The one-dimensional exponential model of [He–H–H–He]²⁺

Four electrons on a continuous line repel by w(r) = exp(−r/2), in atomic units. Fixed nuclei of charges 2, 1, 1 and 2 at x = −4.5, −1.5, 1.5 and 4.5 attract each with v(x) = −2 exp(−|x + 4.5|/2) − exp(−|x + 1.5|/2) − exp(−|x − 1.5|/2) − 2 exp(−|x − 4.5|/2). E is the lowest singlet, and E′ the lowest triplet. Nuclear repulsion is not included.

Bounds, including those on v, orbital energies and Onsager's cost, are rounded outwards (lower ones down, upper ones up). Gaps come from the printed numbers.

Cutting the line at ±12 with Neumann conditions can only lower E, and v ≥ −0.054 outside. With one, two, three or four electrons out there, their repulsion dropped and the rest bounded as below, the energy is at least −4.479 − 0.054 = −4.533, −3.316 − 2 × 0.054 = −3.424, −1.676 − 3 × 0.054 = −1.838 or −4 × 0.054 = −0.216. So a lower bound for |x| < 12 holds on the whole line, up to −4.533.

At the nuclei, v(1.5) = −2 exp(−3) − exp(−1.5) − 1 − 2 exp(−1.5) = −1.769 and v(4.5) = −2 exp(−4.5) − exp(−3) − exp(−1.5) − 2 = −2.295. Inside the cuts, orbitals 1 to 6 have energies of at least −1.676, −1.667, −1.412, −1.238, −0.905, −0.702. Dropping w gives E ≥ −2 × 1.676 − 2 × 1.667 = −6.686.

Onsager: w is positive definite, so the four electrons with countercharges 1.1, 0.6, 0.6 and 1.1 at −4.5, −1.5, 1.5 and 4.5 have energy ≥ 0, self-terms included. In place of their repulsion, v becomes −0.9 exp(−|x + 4.5|/2) − 0.4 exp(−|x + 1.5|/2) − 0.4 exp(−|x − 1.5|/2) − 0.9 exp(−|x − 4.5|/2), at a cost of ½(4 + 1.1² + 0.6² + 0.6² + 1.1²)w(0) + 1.68w(3) + 1.32w(6) + 1.21w(9) ≤ 4.025. The new levels inside the cuts give E ≥ −2 × 0.691 − 2 × 0.668 − 4.025 = −6.743, worse than dropping w.

A preliminary trial state gives E ≤ −5.47. Bazley's inequality w ≥ P[P(w + c)⁻¹P]⁻¹P − c holds for any projection P and shift c > 0. If P keeps the orbital products with energy under the cutoff −5.47 + 6c, all others stay at or above −5.47, and a finite matrix gives the bound. Projected singly, the pairs in the orbitals (1,1,2,2), even or odd under exchange, would trade means for harmonic means:
pair | number | ⟨w⟩ | 1/⟨1/(w + 0.05)⟩ − 0.05
(1,1) even | 1 | 0.307 | 0.081
(1,2) odd | 3 | 0.313 − 0.282 ≈ 0.031 | 0.023
(1,2) even | 1 | 0.313 + 0.282 ≈ 0.595 | 0.474
(2,2) even | 1 | 0.322 | 0.076
First order is about −6.686 + 0.307 + 3 × 0.031 + 0.595 + 0.322 ≈ −5.369. The cutoff −5.17 keeps 56 singlets and gives −5.500. The best trial state's main configurations in the first eight orbitals have these uncertified weights.
orbitals | energy | in that matrix's lowest state | in the best trial state
(1,1,2,2) | −2 × 1.676 − 2 × 1.667 = −6.686 | 0.8625 | 0.8234
(1,2,2,3) | −1.676 − 2 × 1.667 − 1.412 = −6.422 | 0.0419 | 0.0539
(1,2,3,4) | −1.676 − 1.667 − 1.412 − 1.238 = −5.993 | 0.0254 | 0.0291
(1,1,2,6) | −2 × 1.676 − 1.667 − 0.702 = −5.721 | 0.0139 | 0.0172
(2,2,3,3) | −2 × 1.667 − 2 × 1.412 = −6.158 | 0.0151 | 0.0153
(1,2,2,5) | −1.676 − 2 × 1.667 − 0.905 = −5.915 | 0.0098 | 0.0106
(1,1,2,4) | −2 × 1.676 − 1.667 − 1.238 = −6.257 | 0.0069 | 0.0103
all others | – | 0.0245 | 0.0402

Rayleigh–Ritz with walls at ±12 gives upper bounds, and gaps are relative to w's effect, 1.21.
c | cutoff | Neumann states | lower | upper | gap | time
0.05 | −5.17 | 56 | −5.500 | −5.465 | 2.9% | 50 ms
0.15 | −4.57 | 152 | −5.487 | −5.473 | 1.2% | 80 ms
0.3 | −3.67 | 490 | −5.4809 | −5.4754 | 0.45% | 0.18 s
0.5 | −2.47 | 1542 | −5.4786 | −5.4759 | 0.22% | 1.5 s
At the fixed cutoff −3.67, c = 0.015 gives −5.4851, c = 0.15 gives −5.4823, c = 0.3 gives −5.4809 and c = 0.33 gives only the omitted states' −3.67 − 6 × 0.33 = −5.65. Altogether −5.4786 ≤ E ≤ −5.4759.

The same method encloses the other state.
state | bound without w (inside the cuts) | main orbitals and weight | lower | upper | minus E
lowest triplet | −6.431 | (1,1,2,3), 78% | −5.3436 | −5.3390 | [0.1323, 0.1396]

Moving the four nuclei gives:
spacings | nuclear repulsion | that plus E | E′ − E
2, 2, 2 | 5w(2) + 4w(4) + 4w(6) = 2.5799 | [−4.1439, −4.1373] | [0.2578, 0.2700]
2.5, 2.5, 2.5 | 5w(2.5) + 4w(5) + 4w(7.5) = 1.8549 | [−4.1512, −4.1453] | [0.1853, 0.1959]
3, 3, 3 | 5w(3) + 4w(6) + 4w(9) = 1.35924 | [−4.1194, −4.1166] | [0.1323, 0.1396]
3.5, 3.5, 3.5 | 5w(3.5) + 4w(7) + 4w(10.5) = 1.0106 | [−4.0806, −4.0749] | [0.0915, 0.1057]
4.5, 4.5, 4.5 | 5w(4.5) + 4w(9) + 4w(13.5) = 0.5761 | [−4.006, −3.993] | [0.0462, 0.0692]
So along this path the total has a local minimum between (2, 2, 2) and (3, 3, 3).